Random isotopes in a harmonic Laves graph: the zero-point energy

Atoms of mass 1 on the infinite Laves graph (the cubic (10,3)-a net) have one displacement x each. A site has 3 neighbours. A bond costs ½K(x_i − x_j)², with K = 1. Independently, with probability 2/3, each atom has its mass multiplied by 4.
Bound the quantum ground-state energy per atom, e, with ħ = 1.

Bounds and ranges, including those in percent, are rounded outwards (lower ends down, upper ends up). Gaps and other percentages come from the printed bounds.

Let ξ = 1 or 1/4 be the factor on an atom's inverse mass, so that ξ_k = ⟨ξᵏ⟩ = 1/2, 3/8, 11/32, 43/128, 171/512. With D the force-constant matrix in mass-weighted coordinates, e = ½ tr √D per atom. This is 0.81909 to 0.81918 if every ξ = 1, and 0.40954 to 0.40959 if every ξ = 1/4. It is jointly concave in the ξ's and, as a trace norm, jointly convex in their square roots. By Jensen's inequality, the uniform crystal with ξ = 1/2 gives e ≤ 0.5793, and that with ξ = 4/9 = ⟨√ξ⟩² gives e ≥ 0.5460. The latter is also the energy of two pure domains, up to rounding.

At most μ₀ = 1 mode per atom can have ω > 0. The moments μ_k = tr Dᵏ per atom are sums over closed walks on the atoms. Staying has the weight 3/m, and stepping along a bond −K/m. Using one atom j times brings a factor ξ_j:
μ₁ = 3ξ₁ = 3/2
μ₂ = 9ξ₂ + 3ξ₁² = 33/8
μ₃ = 27ξ₃ + 27ξ₁ξ₂ = 459/32
μ₄ = 81ξ₄ + 108ξ₁ξ₃ + 57ξ₂² + 12ξ₁²ξ₂ = 7029/128
μ₅ = 243ξ₅ + 405ξ₁ξ₄ + 450ξ₂ξ₃ + 90ξ₁²ξ₃ + 90ξ₁ξ₂² = 113283/512

Now 2e sums ω over the modes, and μ_k sums ω²ᵏ. By Hölder's inequality, e ≤ ½√(μ₀μ₁) ≤ 0.6124 and e ≥ ½√(μ₁³/μ₂) ≥ 0.4522. Polynomials that are nonnegative for ω ≥ 0 and have no odd power beyond ω, summed over the modes, do better:
(ω − 1)²(ω − 2)²(ω² + 6ω + 11) = ω⁶ − 12ω⁴ + 75ω² − 108ω + 44 ≥ 0, so 216e ≤ 44μ₀ + 75μ₁ − 12μ₂ + μ₃, or e ≤ 0.5618.
ω(ω − 1)²(ω − 2)²(11ω³ + 66ω² + 139ω + 108) = 11ω⁸ − 114ω⁶ + 411ω⁴ − 740ω² + 432ω ≥ 0, so 864e ≥ 740μ₁ − 411μ₂ + 114μ₃ − 11μ₄, or e ≥ 0.5159.

Such polynomials with n double roots need the moments up to μ_2n, and the best roots are Gauss nodes. The moments are exact, from an expansion in the fluctuations of ξ with the listed number of terms.
n | μ_2n/μ_(2n−1) | terms | e ≥ | e ≤ | gap/upper bound | seconds from n − 1 to n
2 | 3.83 | 60 | 0.517 | 0.559 | 7.5% | 0.002
3 | 4.17 | 276 | 0.5344 | 0.5522 | 3.2% | 0.003
4 | 4.37 | 1228 | 0.5407 | 0.5497 | 1.6% | 0.005
5 | 4.52 | 5326 | 0.5441 | 0.5489 | 0.87% | 0.01
6 | 4.62 | 22730 | 0.54593 | 0.54851 | 0.47% | 0.05
8 | 4.76 | 406478 | 0.54724 | 0.54825 | 0.18% | 1
9 | 4.81 | 1711246 | 0.54746 | 0.54819 | 0.13% | 5
In all, 0.54746 ≤ e ≤ 0.54819.

The random mixture lies 0.2% to 0.4% above two pure domains, so zero-point motion strictly favours demixing. At other probabilities, with n = 8 or the domains for the lower bound:
probability | μ₁ | μ₂ | e ≥ | e ≤ | excess over domains
0.1 | 2.775 | 10.723125 | 0.77863 | 0.77913 | 0.05% to 0.13%
0.25 | 2.4375 | 8.8711 | 0.71791 | 0.71861 | 0.1% to 0.3%
0.5 | 1.875 | 5.953125 | 0.61583 | 0.61677 | 0.2% to 0.4%
0.75 | 1.3125 | 3.2461 | 0.51278 | 0.51381 | 0.1% to 0.4%
0.9 | 0.975 | 1.723125 | 0.45049 (domains) | 0.45149 | at most 0.23%